Stability against breakup of an exciton on a neutral donor with hole mass 1 and electron mass 5 in a plane

Four point charges move in a continuous plane, with H = Σ pᵢ²/2mᵢ + Σᵢ<ⱼ qᵢqⱼ/rᵢⱼ and ħ = 1. Particles 1 to 4 have charges +1, −1, −1, +1 and masses ∞, 5, 5, 1. E is the bottom of the spectrum, with identical particles symmetric in space. Labels such as 12 name groups of particles. Is there a bound state, and by how much?

All bounds are rounded outwards (lower ones down, upper ones up), with T and the required −V rounded up. Percentages come from the printed numbers and, except the first trial function's, are rounded down.

By the HVZ theorem the continuum starts at the lowest breakup into two fragments. A trial energy proves binding only against lower bounds on those. A fragment with no attraction counts as 0, and a pair with attraction −g/r and ν = 1/mᵢ + 1/mⱼ has −2g²/ν. Triples are bounded below by a verified local energy (Barta) or by their pairs. Upper bounds come from Gaussians or from their own breakups. Rounded outwards:
12, 13: g = 1, ν = 0.2, energy −10
24, 34: g = 1, ν = 1.2, energy [−1.6667, −1.6666]
123: [−11.2802, −11.2012], at least 12% below its pair 12
124, 134: [−10.0198, −10.0000], not shown to be below its pair 12
234: [−1.9795, −1.9627], at least 17% below its pair 24

The breakups, up to symmetry, are:
fragments | their charges | energy
12 + 34 | 0, 0 | [−11.6667, −11.6666]
123 + 4 | −1, +1 | [−11.2802, −11.2012]
124 + 3 | +1, −1 | [−10.0198, −10.0000]
234 + 1 | −1, +1 | [−1.9795, −1.9627]
14 + 23 | +2, −2 | 0
The lowest is 12 + 34.

A first trial function is exp(−Σ aᵢⱼrᵢⱼ²), with a₁₂ = a₁₃ = 16, a₂₄ = a₃₄ = 0.54 and the rest zero. Its kinetic energy is Σaν ≈ (2 × 16 × 0.2 + 2 × 0.54 × 1.2) ≈ 7.70. Each ⟨1/r⟩ is √(2π/Ω), where Ω is the pair's resistance in a network of conductances aᵢⱼ: Ω₁₂ = Ω₁₃ = 0.06148, Ω₁₄ = 0.9572, Ω₂₃ = 0.1209, Ω₂₄ = Ω₃₄ = 0.9562. The potential energy is −2 × 10.11 + 2.562 + 7.209 − 2 × 2.563 ≈ −15.58. The total, about −7.88, is 32% short of −11.6667.

Sums of such Gaussians, symmetrized and with every aᵢⱼ locally optimized as a random search adds terms, under a growing cap on their widths, give in ball arithmetic the upper bounds U. Margins are relative, and rounded down.
Gaussians | U | margin below −11.6667 | seconds
1 | −10.04 | −14.0% | 0.02
3 | −12.11 | 3.79% | 0.05
8 | −12.70 | 8.85% | 0.2
20 | −12.9026 | 10.5% | 0.7
60 | −12.9505 | 11.0% | 1.9
200 | −12.9541 | 11.0% | 8.1

U first passes −11.6667 with three Gaussians. The system is bound, by at least 1.28. A separate splitting of H into triples gives E ≥ −14.103, so the binding energy is at most 2.44.

In the last trial state (⟨1/r⟩ is rounded so as to raise the energy, and ⟨r⟩ is uncertified):
pairs | qᵢqⱼ | ⟨1/r⟩ | ⟨r⟩ | ⟨r⟩ of the pair alone
12, 13 | −1 | 14.281 | 0.167 | 0.100
14 | +1 | 2.9345 | 0.595 | –
23 | +1 | 6.0546 | 0.270 | –
24, 34 | −1 | 3.1672 | 0.595 | 0.600
Its potential energy is thus V ≤ −25.907, and its kinetic energy is found to be T ≤ 28.641/m₂ + 28.641/m₃ + 1.4981/m₄. For other masses the same state, best dilated, gives E ≤ −V²/(4T). That proves binding if it's below each breakup whose fragments don't have opposite charges, since a 1/r tail binds any that do. For example:
change | T | E ≤ | those breakups ≥ | verdict
m₂ × 0.5 | 18.683 | −8.981 | −11.429 (13 + 24) | undecided
m₂ × 0.9 | 13.591 | −12.345 | −11.637 (13 + 24) | bound
m₂ × 1.1 | 12.434 | −13.494 | −12.667 (12 + 34) | bound
m₂ × 2 | 10.091 | −16.628 | −21.667 (12 + 34) | undecided
m₄ × 0.5 | 14.453 | −11.609 | −10.910 (12 + 34) | bound
m₄ × 0.9 | 13.121 | −12.788 | −11.526 (12 + 34) | bound
m₄ × 1.1 | 12.819 | −13.089 | −11.804 (12 + 34) | bound
m₄ × 2 | 12.206 | −13.746 | −12.858 (12 + 34) | bound
m₂ and m₃ × 0.5 | 24.411 | −6.873 | −6.429 (12 + 34) | bound
m₂ and m₃ × 0.9 | 14.228 | −11.793 | −10.637 (12 + 34) | bound
m₂ and m₃ × 1.1 | 11.914 | −14.083 | −12.693 (12 + 34) | bound
m₂ and m₃ × 2 | 7.2263 | −23.219 | −21.819 (12 + 34) | bound
At the original masses it's enough that −V ≥ 24.588 > √(4 × 12.955 × 11.6667). The repulsions add up to at most 8.990 and can only raise thresholds, so they could all be 14% stronger.